A ground-state bootstrap for the frustrated Ising chain in a tilted field

Each site n ∈ ℤ has a spin ½, with Pauli matrices Xₙ, Yₙ, Zₙ, and

H = Σₙ [XₙXₙ₊₁ + 0.5 XₙXₙ₊₂ − 2 Zₙ − Xₙ].

Without a trial state, bound ⟨YₙYₙ₊₂⟩ and the energy per site, e, in every translation-invariant ground state.

Bounds are rounded outwards (lower ones down, upper ones up). Widths and percentages come from the printed bounds.

A ground state is stationary and no local operator A can lower its energy, so ⟨[H, A]⟩ = 0 and ⟨A†[H, A]⟩ ≥ 0. Here

[H, Xₙ] = 2i(−2Yₙ),
[H, Yₙ] = 2i(2Xₙ − Zₙ + Xₙ₋₁Zₙ + ZₙXₙ₊₁ + 0.5Xₙ₋₂Zₙ + 0.5ZₙXₙ₊₂),
[H, Zₙ] = 2i(Yₙ − Xₙ₋₁Yₙ − YₙXₙ₊₁ − 0.5Xₙ₋₂Yₙ − 0.5YₙXₙ₊₂).

A semidefinite program over locally translation-invariant density matrices on four spins gives only ⟨YₙYₙ₊₂⟩ ≥ −1. Each line adds one equation, or the real part of one inequality, rescaled and with its strings translated to the origin. It was picked for its gain and brevity, from up to 12 violated ones tried at that step. Its value at the previous optimum and the program's new bound follow. Any last steps that gained almost nothing are left out.
- A = 2X₁X₂ + iX₁Y₂ + iY₁X₂: ⟨X₁ + 16Z₁ − 2X₁X₂ + Y₁Y₂ − 8Z₁Z₂ − X₁X₃⟩ ≥ 8 (was 0.00), and now ⟨YₙYₙ₊₂⟩ ≥ −0.655.
- A = X₁ + iY₁: ⟨X₁ + 4Z₁ − 2X₁X₂ − X₁X₃⟩ ≥ 4 (was 2.29), and now ⟨YₙYₙ₊₂⟩ ≥ −0.210.
- A = 2X₁ + 2iY₁ − Z₁: ⟨21X₁ + 18Z₁ − 10X₁X₂ − 2X₁Z₂ − 2Z₁X₂ − 5X₁X₃ − X₁Z₃ − Z₁X₃⟩ ≥ 20 (was 19.04), and now ⟨YₙYₙ₊₂⟩ ≥ −0.178.

Starting afresh from ⟨YₙYₙ₊₂⟩ ≤ 1:
- A = X₁ + iY₁: ⟨X₁ + 4Z₁ − 2X₁X₂ − X₁X₃⟩ ≥ 4 (was 0.00), and now ⟨YₙYₙ₊₂⟩ ≤ 0.540.
- A = 2X₁ + 2iY₁ − Z₁: ⟨21X₁ + 18Z₁ − 10X₁X₂ − 2X₁Z₂ − 2Z₁X₂ − 5X₁X₃ − X₁Z₃ − Z₁X₃⟩ ≥ 20 (was 19.04), and now ⟨YₙYₙ₊₂⟩ ≤ 0.504.
- A = X₁Y₂: ⟨2Z₁ + 4X₁X₂ − 2X₁Z₂ − 4Y₁Y₂ + X₁X₂Z₃ + 2X₁Z₂X₃ + X₁Z₂X₄⟩ = 0 (was −0.41), and now ⟨YₙYₙ₊₂⟩ ≤ 0.500.
- A = Y₁: ⟨4X₁ − 2Z₁ + 2X₁Z₂ + 2Z₁X₂ + X₁Z₃ + Z₁X₃⟩ = 0 (was 0.16), and now ⟨YₙYₙ₊₂⟩ ≤ 0.496.

Starting afresh from e ≤ 3.000:
- A = 2Y₁Y₂ + 2iZ₁Y₂ − Z₁Z₂: ⟨25X₁ + 12Z₁ − 17X₁X₂ − 8X₁Z₂ − 13X₁X₃ − 2X₁X₄ + 9X₁X₂X₃ + 2X₁X₂X₄ + X₁X₃X₄⟩ ≥ 6 (was −63.28), and now e ≤ 0.869.
- A = X₁X₂ + iY₁X₂: ⟨X₁ + 8Z₁ − 2X₁X₂ − 4Z₁Z₂ − X₁X₃⟩ ≥ 4 (was −5.18), and now e ≤ −0.135.
- A = 2X₁ + 2iY₁ + X₁Z₂: ⟨5X₁ + 10Z₁ − 10X₁X₂ − 4Y₁Y₂ + 8Z₁Z₂ − 5X₁X₃⟩ ≥ 16 (was −6.36), and now e ≤ −1.717.

The state may be averaged over complex conjugation and over the Pauli strings that commute with H, which settles many equations. With the remaining ones that fit the window (for single strings A within it), and the inequalities of all A on k adjacent spins, the bounds are as follows. Widths are those of e, relative to the estimate |e| ≈ 2.21073 from the trial state below.

spins | k | equations | ⟨YₙYₙ₊₂⟩ | e | width / |e| | time
3 | 1 | 1 | −0.203 to 0.539 | −2.282 to −2.099 | 8.3% | 0.06 s
4 | 2 | 6 | −0.086 to 0.287 | −2.218 to −2.154 | 2.9% | 0.2 s
5 | 3 | 32 | 0.072 to 0.104 | −2.21531 to −2.196 | 0.87% | 1 s
6 | 3 | 144 | 0.080 to 0.094 | −2.213 to −2.197 | 0.72% | 29 s

A matrix-product state of bond dimension 16 has ⟨YₙYₙ₊₂⟩ = 0.0889 and proves e ≤ −2.21073. On five spins:

conditions | ⟨YₙYₙ₊₂⟩
equations only | −0.726 to 0.648
equations, k = 1 | 0.018 to 0.149
equations, k = 2 | 0.057 to 0.127
equations, k = 3 | 0.072 to 0.104
e ≤ −2.21073 only | 0.050 to 0.152
equations, k = 3, e ≤ −2.21073 | 0.084 to 0.104

The interval from commutators, of width 0.032, is 3.2 times narrower than the one from the trial energy, of width 0.102. On five spins positivity alone gives e ≥ −2.21697, and commutators raise that to −2.21531, closing about 27% of its gap to −2.21073. Without a trial state, the best bounds are 0.080 ≤ ⟨YₙYₙ₊₂⟩ ≤ 0.094 and −2.213 ≤ e ≤ −2.197. They come from the first table's row for six spins. The programs' certificates are not printed.